Relaxation rate of a birth–death process with saturating self-activation

A count n = 0, 1, 2, … rises by one at rate b(n) = 6 + n/(n + 4) (inflow + saturating self-activation) and falls by one at rate d(n) = 0.2n(n + 2) + 6 min(n, 2) (recombination with an excess partner + service). Bound the generator's gap Δ, with no cut-off on n.

Bounds are rounded outwards (lower ones down, upper ones up), and the constant B in Hardy's inequality is rounded up. Percentages come from the printed bounds.

For any observable f, the differences f(n+1) − f(n) decay under a tridiagonal matrix whose row n is −d(n), a(n) = b(n) + d(n+1), −b(n+1). Constants drop out, so its lowest level is Δ. A positive trial vector with successive ratios v(n) gives Chen's Barta-type bound Δ ≥ inf κ(n), κ = a(n) − d(n)/v(n−1) − b(n+1)v(n).
With v = 1, κ = (2n³ + 21n² + 67n + 40)/[5(n + 4)(n + 5)] for n ≥ 2, and runs 6.4, 103/15, 137/105, 121/70, 193/90, 23/9, …. Its least value is at n = 2, so Δ ≥ 137/105.
With v = 3/2, κ = (2n⁴ + 34n³ + 217n² + 677n + 780)/[30(n + 4)(n + 5)] for n ≥ 2, and runs 3.3, 5.9, 551/210, 487/140, 67/15, 503/90, …. Its least value is at n = 2, so Δ ≥ 551/210.

From π(n+1)/π(n) = b(n)/d(n+1), the equilibrium π runs 0.385, 0.350, 0.160, 0.067, 0.026, 0.0088, 0.0027, …, with median 1. Hardy's inequality gives Δ ≥ 1/(4B), where B is the largest product of a tail's probability and the resistance Σ1/(πb) between it and the median. From the unrounded π, the largest on each side are 1/b(0) = 1/6 for n = 0 and 0.106 × 1.45 for n ≥ 3. So Δ ≥ 1/(4 × 0.167) ≥ 1.49.

To force κ ≥ x, take p(n) = b(n+1)v(n) from the pivots p(n) = a(n) − x − b(n)d(n)/p(n−1):
n | b | d | a | p at x = 4.3, rounded down | at 4.4, up
0 | 6 | 0 | 12.6 | 8.3 | 8.2
1 | 6.2 | 6.6 | 19.8 | 10.5 | 10.5
2 | 19/3 | 13.6 | 64/3 | 8.83 | 8.74
3 | 45/7 | 15 | 813/35 | 8 | 7.8
4 | 6.5 | 16.8 | 25.5 | 7.55 | 7.1
5 | 59/9 | 19 | 1267/45 | 7.35 | 6.22
6 | 6.6 | 21.6 | 31.2 | 7.5 | 3.89
7 | 73/11 | 24.6 | 381/11 | 8.56 | −11.7
8 | 20/3 | 28 | 577/15 | – | –
As p(7) ≥ (5/4)b(8), continue with v = 5/4. Then κ(8 + j) − 4.3 ≥ (4j⁴ + 212j³ + 3759j² + 25947j + 53060)/[100(j + 12)(j + 13)] ≥ 0, so Δ ≥ 4.3. The pivot −11.7 shows that a finite block has a level at or below 4.4, so Δ ≤ 4.4.

The same two tests, with x optimized:
pivots kept | tail v | Δ ≥ | Δ ≤ | width over the best upper bound | seconds
2 | 13/9 | 2.63 | 8.86 | 144% | 0.1
4 | 4/3 | 4.13 | 5.59 | 34% | 0.1
6 | 10/9 | 4.317 | 4.58 | 6.1% | 0.1
7 | 11/10 | 4.3207 | 4.417 | 2.2% | 0.1
9 | 51/50 | 4.32781 | 4.3352 | 0.17% | 0.1
11 | 1 | 4.32797 | 4.32829 | 0.0074% | 0.1
13 | 1 | 4.32798 | 4.32800 | <0.001% | 0.1

So 4.32798 ≤ Δ ≤ 4.32800, a width of under 0.001% of the upper bound. Hardy reaches 34% of that bound, and v = 3/2 reaches 61%. The test function n has ⟨b⟩/Var n ≈ 6.17/1.29, about 1.11 times that bound (uncertified).